A trapped electron with 32 nuclei, in a field

An electron spin 1/2 has H = 100 Sᶻ + Σ A S·I (model values, MHz) with 6 × ¹⁹F (I = 1/2, A = 6), 6 × ³⁹K (I = 3/2, A = 4), 8 × ²³Na (I = 3/2, A = 3) and 12 × ³⁵Cl (I = 3/2, A = 1). Bound the lowest energy E at M = Sᶻ + Σ Iᶻ = −59/2, −1/2 and 59/2.

Bounds are rounded outwards (lower ones down, upper ones up), and the pieces' minima and the coefficients in Hψ/ψ are rounded down. Gains and percentages come from the printed bounds.

A star of bonds has no sign problem, so by Perron–Frobenius each group's total spin K is maximal in the lowest state, K = (3, 9, 12, 18). Give each a piece A S·K + βSᶻ − μm, with m = Sᶻ + Kᶻ. These sum to H − μM if Σβ = 100 + 3μ, and then E ≥ μM + the sum of their minima. Their lower Breit–Rabi levels are −A/4 − μm − ½√(A²(K+½)² + 2Aβm + β²), or AK/2 ± β/2 − μm in the stretched states m = ±(K+½). With μ = 0, β = (41, 31, 22, 6) gives E ≥ −30.449 − 34.590 − 29.941 − 12.377 = −107.357 at every M.

Barta's bound is E ≥ min Hψ/ψ for any ψ > 0, with the off-diagonal elements made negative. View a group as 2K qubits with n up, and take ψ = Π zⁿ. To the diagonal energy, flip-flops add −Σ|A|z(2K − n)/2 with the electron up, and −Σ|A|n/(2z) with it down.

M = −59/2. The basis state Sᶻ = −1/2, Kᶻ = (3, −2, −12, −18) gives E ≤ −(100 + 6×3 − 4×2 − 3×12 − 1×18)/2 = −28. With μ = −1.6 the minima are:
  A = 6, β = 11.2, at m = −1/2: −1.5 − 0.8 − ½√(21² − 67.2 + 11.2²) ≥ −13.472
  A = 4, β = 30, at m = −7/2: −1 − 5.6 − ½√(38² − 840 + 30²) ≥ −25.991
  A = 3, β = 34, at m = −15/2: −0.75 − 12 − ½√(37.5² − 1530 + 34²) ≥ −28.815
  A = 1, β = 20, at m = −35/2: −0.25 − 28 − ½√(18.5² − 700 + 20²) ≥ −31.500
So E ≥ −13.472 − 25.991 − 28.815 − 31.500 + 47.2 = −52.578. With z = (1.3, 0.66, 0.43, 0.11), Hψ/ψ is at least:
  electron up, Σn = 12: −68.62 + 6.9n₁ + 3.32n₂ + 2.145n₃ + 0.555n₄, least at (0, 0, 0, 12): −61.96
  electron down, Σn = 13: 4 − 5.308n₁ − 5.031n₂ − 4.989n₃ − 5.046n₄, least at (6, 0, 0, 7): −63.17
So E ≥ −63.17 by Barta. Diagonalizing 875 states certifies [−48.0553, −48.0552], with ⟨Kᶻ⟩ ≈ (−0.41, −3.92, −7.64, −17.31).

M = −1/2. The basis state Sᶻ = −1/2, Kᶻ = (3, 9, 6, −18) gives E ≤ −(100 + 6×3 + 4×9 + 3×6 − 1×18)/2 = −77. With μ = −0.84 the minima are:
  A = 6, β = 8, at m = 5/2: −1.5 + 2.1 − ½√(21² + 240 + 8²) ≥ −13.048
  A = 4, β = 23.48, at m = 13/2: −1 + 5.46 − ½√(38² + 1220.96 + 23.48²) ≥ −23.897
  A = 3, β = 35, at m = 13/2: −0.75 + 5.46 − ½√(37.5² + 1365 + 35²) ≥ −26.898
  A = 1, β = 31, at m = −31/2: −0.25 − 13.02 − ½√(18.5² − 961 + 31²) ≥ −22.520
So E ≥ −13.048 − 23.897 − 26.898 − 22.520 + 0.42 = −85.943. With z = (1.8, 1.8, 1.7, 1), Hψ/ψ is at least:
  electron up, Σn = 41: −180.4 + 8.4n₁ + 5.6n₂ + 4.05n₃ + n₄, least at (0, 0, 5, 36): −124.15
  electron down, Σn = 42: 4 − 4.667n₁ − 3.112n₂ − 2.383n₃ − n₄, least at (6, 18, 18, 0): −122.912
So E ≥ −124.15 by Barta. Diagonalizing 6419 states certifies [−82.5971, −82.5970], with ⟨Kᶻ⟩ ≈ (2.40, 6.44, 6.91, −15.82).

M = 59/2. The basis state Sᶻ = −1/2, Kᶻ = (3, 9, 12, 6) gives E ≤ −(100 + 6×3 + 4×9 + 3×12 + 1×6)/2 = −98. With μ = −0.42 the minima are:
  A = 6, β = 26.74, at m = 5/2: −1.5 + 1.05 − ½√(21² + 802.2 + 26.74²) ≥ −22.576
  A = 4, β = 14, at m = 17/2: −1 + 3.57 − ½√(38² + 952 + 14²) ≥ −22.886
  A = 3, β = 14, at m = 21/2: −0.75 + 4.41 − ½√(37.5² + 882 + 14²) ≥ −21.262
  A = 1, β = 44, at m = 11/2: −0.25 + 2.31 − ½√(18.5² + 484 + 44²) ≥ −24.219
So E ≥ −22.576 − 22.886 − 21.262 − 24.219 − 12.39 = −103.333. With z = (4.51, 7.27, 10, 32.1), Hψ/ψ is at least:
  electron up, Σn = 71: −1284.7 + 16.53n₁ + 16.54n₂ + 16.5n₃ + 16.55n₄, least at (6, 18, 24, 23): −111.15
  electron down, Σn = 72: 4 − 3.666n₁ − 2.276n₂ − 1.65n₃ − 0.516n₄, least at (6, 18, 24, 24): −110.948
So E ≥ −111.15 by Barta. Diagonalizing 875 states certifies [−99.878, −99.877], with ⟨Kᶻ⟩ ≈ (2.91, 8.68, 11.48, 6.91).

Each bound's distance from the upper end of E's enclosure, relative to that end's gain below the basis state. The last two bounds optimize a log ψ that is quadratic in the n's:
M | gain | pieces | Barta | quadratic, lower | quadratic, upper
−59/2 | 20.0552 | 23% | 75% | −48.121 (0.33%) | −48.0551 (<0.01%)
−1/2 | 5.597 | 60% | 742% | −83.99 (25%) | −82.5909 (0.11%)
59/2 | 1.877 | 184% | 601% | −101.61 (92%) | −99.851 (1.4%)